Bounds on the charge gap of a C₉H₉ radical with one triangle in the Pariser–Parr–Pople model

The molecule is C₉H₉, with the SMILES [CH2]C(=C)C=C1C(=C)C1=C. Its nine carbons, numbered in that order, have one π orbital each, and the nine bonds are 1–2–3, 4–5–6–7, 8–9, 2–4, 5–8 and 6–8. The Hamiltonian is H = −t Σ hᵢⱼ + U Σ nᵢ↑nᵢ↓ + Σ Vᵢⱼ(nᵢ − 1)(nⱼ − 1), where hᵢⱼ = Σσ (c†ᵢσ cⱼσ + h.c.) hops along a bond. Here t = 2.4 eV and U = 11.13 eV. The geometry is idealized as flat, with bonds of 1.4 Å, regular rings, radial bonds from the rings and 120° angles in the chains; 1–2–4–5 and 2–4–5–8 are trans. The last sum has each pair of atoms once. At r Å apart, Vᵢⱼ is the Mataga–Nishimoto form U/(1 + Ur/14.4) rounded to 0.01 eV, which at the shortest distances gives 5.35 eV at 1.40 Å, 3.87 eV at 2.425 Å and 3.60 eV at 2.705 Å.

E(N) is the lowest energy of this finite lattice model with N π electrons and any spin. We bound Δ = E(10) + E(8) − 2E(9), the model's ionization energy less its electron affinity.

Bounds are rounded outwards (lower ones down, upper ones up). Differences and percentages come from the printed numbers.

The Hückel levels are −5.889, −4.127, −1.483, −1.188, 0, 0.870, 3.243, 3.883 and 4.691 eV, so nine free electrons leave an open shell, with one in the orbital at 0 eV. Atom by atom, the frontier orbital is (0.71, 0, −0.71, 0, 0, 0, 0, 0, 0) at 0 eV. The interaction alone is least for occupations such as 111111110, 111111111 and 211111111, with 8, 9 and 10 electrons.

energy | N = 8 | N = 9 | N = 10 | second difference
free electrons | −25.374 | −25.374 | −25.374 | 0.000
least interaction energy | 0 | 0 | 11.13 | 11.13
best determinant found (upper bounds) | −16.081 | −13.350 | −4.997 | 5.622
Lanczos vector (upper bounds) | −17.288 | −15.278 | −6.330 | 6.938

The Lanczos vectors have spins 1, 1/2 and 1. To prove Δ > 0, lower bounds on E(8) and E(10) must add up to more than 2×(−15.278) = −30.556 eV. For each N we minimize ⟨H⟩ over moments for which ⟨A†B⟩ is a positive semidefinite matrix and ⟨A†(Σnᵢ − N)⟩ = 0, and verify the dual solution in interval arithmetic. For N = 9 every multiplet has a member with total Sᶻ = ½, so that is fixed too. Rung 0 draws A and B from 1, cᵢσ, nᵢ, nᵢ↑nᵢ↓, cᵢ↑cᵢ↓ and the spins Sᵢ, and each later rung adds a family, all together with adjoints, spin-rotated images and i ↔ j.

rung | added | most moments | seconds | E(8) ≥ | E(9) ≥ | E(10) ≥ | Δ ≥ | Δ ≤
0 | – | 495 | 0.6 | −25.630 | −25.320 | −14.496 | −9.570 | 27.022
1 | nᵢ↓cᵢ↑ on the 9 atoms | 711 | 0.9 | −20.795 | −17.759 | −9.518 | 0.243 | 11.900
2 | c†ᵢσ cⱼσ′ and cᵢσ cⱼσ′ on the 9 bonds | 1835 | 7.4 | −18.966 | −16.220 | −8.012 | 3.578 | 8.822
3 | Sᶻᵢcⱼ↑ + S⁻ᵢcⱼ↓ on the 9 bonds | 2523 | 16 | −18.374 | −15.780 | −7.414 | 4.768 | 7.942
4 | nᵢcⱼ↑ on the 9 bonds | 3611 | 52 | −18.187 | −15.681 | −7.292 | 5.077 | 7.744

Rung 1 is the first to prove Δ > 0. By the last, nine electrons are favoured over both 8 and 10 for every chemical potential between −15.278 + 18.187 = 2.909 and −7.292 + 15.278 = 7.986 eV. The last brackets on the three energies are 0.899, 0.403 and 0.962 eV wide, which makes that on Δ 2.667 eV wide, or 38% of the trial states' |Δ|.

Rung 3 gives these bounds when it is told less about the sector.

rung 3 with | E(8) ≥ | E(9) ≥ | E(10) ≥ | Δ ≥ | Δ ≤
no condition on Sᶻ | −18.374 | −15.861 | −7.414 | 4.768 | 8.104
only ⟨Σnᵢ⟩ = N | −18.374 | −15.861 | −7.414 | 4.768 | 8.104

These are some of the last rung's uncertified moments, with the trial states' in brackets.

moment | N = 8 | N = 9 | N = 10
⟨n₁⟩ | 0.852 (0.918) | 0.996 (1.001) | 1.157 (1.080)
⟨n₂⟩ | 0.910 (0.945) | 0.995 (1.000) | 1.087 (1.033)
⟨n₃⟩ | 0.875 (0.939) | 0.996 (1.002) | 1.137 (1.059)
⟨n₄⟩ | 0.944 (0.874) | 1.023 (1.016) | 1.134 (1.203)
⟨n₅⟩ | 0.873 (0.741) | 0.963 (0.977) | 1.061 (1.077)
⟨n₆⟩ | 0.900 (0.913) | 0.986 (0.982) | 1.035 (1.048)
⟨n₇⟩ | 0.893 (0.885) | 1.028 (1.020) | 1.170 (1.223)
Σ⟨nᵢ↑nᵢ↓⟩ | 0.804 (0.877) | 1.171 (1.211) | 1.855 (1.952)

For the plain Hubbard model on the same graph, in units of t, rung 3 gives:

model | E(8) | E(9) | E(10) | Δ ≥ | trial Δ | Δ ≤
Hubbard, U = 1t | [−8.928, −8.889] | [−8.680, −8.633] | [−7.953, −7.879] | 0.385 | 0.498 | 0.592
Hubbard, U = 2t | [−7.802, −7.579] | [−7.183, −7.059] | [−5.836, −5.569] | 0.480 | 0.970 | 1.218
Hubbard, U = 4t | [−6.438, −6.034] | [−5.084, −4.858] | [−2.398, −1.967] | 0.880 | 1.715 | 2.167